A particle in a wavy disc with the harmonics 1, 2 and 3

A hard wall follows (ρ cos t, ρ sin t), with ρ = 1 + 0.15 cos t + 0.1 cos 2t + 0.1 cos 3t. Bound the lowest eigenvalue λ of the continuum −∇² inside.

Bounds, including those on the sums u and v, are rounded outwards (lower ones down, upper ones up). Percentages come from the printed bounds.

The area is 1.02125π, so Faber–Krahn gives λ ≥ 5.662. In polar coordinates, these two sums solve −∇²ψ = k²ψ exactly, for k = 2.39 and 2.48:

u = J₀(2.39r) + 0.31 J₁(2.39r) cos θ + 0.25 J₂(2.39r) cos 2θ + 0.66 J₃(2.39r) cos 3θ − 0.59 J₄(2.39r) cos 4θ
v = J₀(2.48r) + 0.33 J₁(2.48r) cos θ + 0.33 J₂(2.48r) cos 2θ + 0.57 J₃(2.48r) cos 3θ − 0.47 J₄(2.48r) cos 4θ

Along the part of the wall that symmetry doesn't repeat, with each term rounded to three decimals and left out if that gives zero:

t | r | u on the wall | v on the wall
0° | 1.350 | −0.327 + 0.078 + 0.121 + 0.229 − 0.096 = 0.005 | −0.354 + 0.066 + 0.157 + 0.209 − 0.085 = −0.007
15° | 1.302 | −0.296 + 0.089 + 0.105 + 0.153 − 0.043 = 0.008 | −0.328 + 0.080 + 0.138 + 0.140 − 0.039 = −0.009
30° | 1.180 | −0.193 + 0.108 + 0.060 + 0.032 = 0.007 | −0.234 + 0.105 + 0.080 + 0.029 = −0.020
45° | 1.035 | −0.036 + 0.110 − 0.099 + 0.042 = 0.017 | −0.081 + 0.112 − 0.092 + 0.038 = −0.023
60° | 0.925 | 0.104 + 0.086 − 0.050 − 0.108 + 0.014 = 0.046 | 0.059 + 0.089 − 0.068 − 0.102 + 0.013 = −0.009
75° | 0.882 | 0.163 + 0.046 − 0.081 − 0.068 − 0.012 = 0.048 | 0.118 + 0.048 − 0.112 − 0.064 − 0.011 = −0.021
90° | 0.900 | 0.138 − 0.096 − 0.026 = 0.016 | 0.093 − 0.132 − 0.024 = −0.063
105° | 0.945 | 0.078 − 0.044 − 0.088 + 0.081 − 0.015 = 0.012 | 0.032 − 0.045 − 0.121 + 0.076 − 0.014 = −0.072
120° | 0.975 | 0.039 − 0.083 − 0.052 + 0.122 + 0.017 = 0.043 | −0.007 − 0.085 − 0.072 + 0.115 + 0.015 = −0.034
135° | 0.965 | 0.053 − 0.118 + 0.084 + 0.033 = 0.052 | 0.007 − 0.122 + 0.079 + 0.030 = −0.006
150° | 0.920 | 0.111 − 0.149 + 0.049 + 0.014 = 0.025 | 0.065 − 0.155 + 0.068 + 0.013 = −0.009
165° | 0.871 | 0.177 − 0.171 + 0.080 − 0.066 − 0.012 = 0.008 | 0.133 − 0.179 + 0.111 − 0.063 − 0.011 = −0.009
180° | 0.850 | 0.206 − 0.178 + 0.090 − 0.088 − 0.021 = 0.009 | 0.162 − 0.187 + 0.124 − 0.084 − 0.019 = −0.004

A fine grid with a bound on the second derivative proves u ≥ 0.0040 and v ≤ −0.0038 on the whole wall. As v(0) = 1, a nodal domain of v lies inside, so λ ≤ 2.48² = 6.1504. If u were negative somewhere inside, that nodal domain would have the level 2.39², and so by Faber–Krahn an area of at least 1.012π. For r ≤ 0.15, |Jₘ(x)| ≤ (x/2)ᵐ/m! gives u ≥ J₀(0.3585) − 0.061 > 0. The remaining area 0.99875π is too small. So u is positive, and by Barta λ ≥ 2.39² = 5.7121. Linear programs for the coefficients, which must leave a margin for the gaps in the grid, give:

highest order | lower | upper | gap/upper | time
0 | 3.17 | 8.01 | 60% | 0.1 s
1 | 4.41 | 7.56 | 42% | 0.2 s
2 | 4.90 | 7.04 | 30% | 0.3 s
4 | 5.77 | 6.09 | 5.3% | 0.4 s
7 | 5.894 | 5.970 | 1.3% | 0.8 s
11 | 5.922 | 5.942 | 0.34% | 0.8 s
17 | 5.9285 | 5.9349 | 0.11% | 1.1 s

The best lower bound, 5.9285, beats Faber–Krahn by 4.7%.